Bounds on the charge dispersion of a superconducting island with Josephson energy −10 cos φ − cos 2φ + 12 cos 3φ

A superconducting island has H = 4(n − g)² + V in units of its charging energy e²/2C, with V = −10 cos φ − cos 2φ + 12 cos 3φ. The phase φ has period 2π, and n = −i d/dφ counts Cooper pairs, with no cut-off. The offset charge is g. V has local minima of −17.0 at φ ≈ ±0.953; a local minimum of −3.00 at φ = π; a local maximum of 1.00 at φ = 0; local maxima of 17.7 at φ ≈ ±2.15. Bound the charge dispersion, Δ, which is the ground energy at g = ½ minus that at g = 0.

Bounds, including derived ones, are rounded outwards (lower ones down, upper ones up). The relative width of Δ's interval comes from the printed numbers.

Gauging g away makes ψ periodic at g = 0 and antiperiodic at g = ½. Let E₀ be the lowest periodic level, and E₊ and E₋ the lowest even and odd antiperiodic ones, so that Δ = min(E₊, E₋) − E₀. In z = cos φ, V = 48z³ − 2z² − 46z + 1. Each of these states has the sign of a known function G, so μₜ = ∫zᵗ Gψ dφ are moments of a positive measure (Handy and Bessis). Write (H − E)Gh = GR, with primes for d/dz. Then ∫GRψ = 0 for h = zᵗ is their recursion, and their Hankel minors are nonnegative.
For E₀, with G = 1 and μ₀ = 1:
  R = (4z² − 4)h″ + 4zh′ + (48z³ − 2z² − 46z + 1 − E)h
  48μₜ₊₃ − 2μₜ₊₂ − 46μₜ₊₁ + [(4t² + 1) − E]μₜ − 4t(t − 1)μₜ₋₂ = 0
  μ₃ = (−1 + E + 46μ₁ + 2μ₂)/48
  μ₄ = (−1 + E − 74μ₁ + 24Eμ₁ + 1106μ₂)/1152
  μ₅ = (4055 + 553E + 25318μ₁ + 24Eμ₁ − 7582μ₂ + 576Eμ₂)/27648
  μ₂μ₄ − μ₃² = (−1 + 2E − E² + 92μ₁ − 92Eμ₁ + 2μ₂ − 2Eμ₂ − 2116μ₁² − 332μ₁μ₂ + 48Eμ₁μ₂ + 2208μ₂²)/2304 ≥ 0
For E₊, with G = cos(φ/2) and μ₀ = 1:
  R = (4z² − 4)h″ + (8z − 4)h′ + (48z³ − 2z² − 46z + 2 − E)h
  48μₜ₊₃ − 2μₜ₊₂ − 46μₜ₊₁ + [2(2t² + 2t + 1) − E]μₜ − 4tμₜ₋₁ − 4t(t − 1)μₜ₋₂ = 0
  μ₃ = (−2 + E + 46μ₁ + 2μ₂)/48
  μ₄ = (94 + E − 194μ₁ + 24Eμ₁ + 1106μ₂)/1152
  μ₅ = (3598 + 553E + 29806μ₁ + 24Eμ₁ − 12766μ₂ + 576Eμ₂)/27648
  μ₂μ₄ − μ₃² = (−4 + 4E − E² + 184μ₁ − 92Eμ₁ + 196μ₂ − 2Eμ₂ − 2116μ₁² − 572μ₁μ₂ + 48Eμ₁μ₂ + 2208μ₂²)/2304 ≥ 0
For E₋, with G = sin(φ/2) and μ₀ = 1:
  R = (4z² − 4)h″ + (8z + 4)h′ + (48z³ − 2z² − 46z + 2 − E)h
  48μₜ₊₃ − 2μₜ₊₂ − 46μₜ₊₁ + [2(2t² + 2t + 1) − E]μₜ + 4tμₜ₋₁ − 4t(t − 1)μₜ₋₂ = 0
  μ₃ = (−2 + E + 46μ₁ + 2μ₂)/48
  μ₄ = (−98 + E − 194μ₁ + 24Eμ₁ + 1106μ₂)/1152
  μ₅ = (3406 + 553E + 20590μ₁ + 24Eμ₁ − 12766μ₂ + 576Eμ₂)/27648
  μ₂μ₄ − μ₃² = (−4 + 4E − E² + 184μ₁ − 92Eμ₁ − 188μ₂ − 2Eμ₂ − 2116μ₁² − 572μ₁μ₂ + 48Eμ₁μ₂ + 2208μ₂²)/2304 ≥ 0

An h with R > 0 contradicts this, and so excludes E. For G = 1 and E = −5,
  h = −z⁵ + 100z⁴ + 100z³ − 80z² − 200z − 80
  h′ = −5z⁴ + 400z³ + 300z² − 160z − 200
  h″ = −20z³ + 1200z² + 600z − 160
  R = −48z⁸ + 4802z⁷ + 4646z⁶ − 8746z⁵ − 7040z⁴ + 4520z³ + 2800z² − 720z + 160
R is positive for −1 < z < 1, with minimum 36 at z ≈ 0.895. Here h changes sign at z ≈ −0.569. Kept only where h < 0, so that hR < 0, the test function is a trial state of energy below E, so E₀ < −5.
For G = cos(φ/2) and E = −8.6,
  h = −z³ + z + 0.83
  h′ = −3z² + 1
  h″ = −6z
  R = −48z⁶ + 2z⁵ + 94z⁴ − 20.76z³ − 35.66z² + 4.42z + 4.798
R is positive for −1 < z < 1, with minimum 0.22 at z ≈ 0.608. As h > 0 too, the local energy E + R/h exceeds E, and E₊ > −8.6 (Barta).
The table has the best bounds found as more moments are used, each with an exactly checked h. Diagonalization guides the search for E.

moments up to | E₀ | E₊ | E₋ | Δ | seconds
z⁴ | [−15.8, 11.1] | [−15.8, 4.1] | [−11.8, 18.7] | ≤ 19.9 | 0.1
z⁶ | [−8.9, 2.8] | [−8.1, −3.3] | [−6.9, 6.2] | ≤ 5.6 | 0.1
z⁸ | [−7.9, −5.7] | [−7.6, −6.2] | [−3.5, −2.48] | ≤ 1.7 | 0.1
z¹⁰ | [−6.869, −6.783] | [−6.860, −6.76] | [−2.97, −2.78] | ≤ 0.109 | 0.2
z¹² | [−6.835, −6.817] | [−6.8152, −6.8115] | [−2.879, −2.860] | [0.0018, 0.0235] | 0.2
z¹⁶ | [−6.826023, −6.826009] | [−6.813646, −6.813630] | [−2.870505, −2.870460] | [0.012363, 0.012393] | 0.3
z²⁰ | [−6.82601597, −6.82601588] | [−6.81363826, −6.81363821] | [−2.87048114, −2.87048112] | [0.01237762, 0.01237776] | 0.5

The last interval for Δ has a width of 1.1×10⁻⁵ times its midpoint. At g = ½ the ground state is even about φ = 0 in this gauge, and the first excitation energy lies in [3.94315707, 3.94315714].

The same method gives Δ as the capacitance is scaled, with V and the unit of energy kept.

factor | Δ
0.5 | [0.1613257, 0.1613284]
1 | [0.01237762, 0.01237776]
2 | [0.0003427022, 0.0003427054]
3 | [0.000020427, 0.000020450]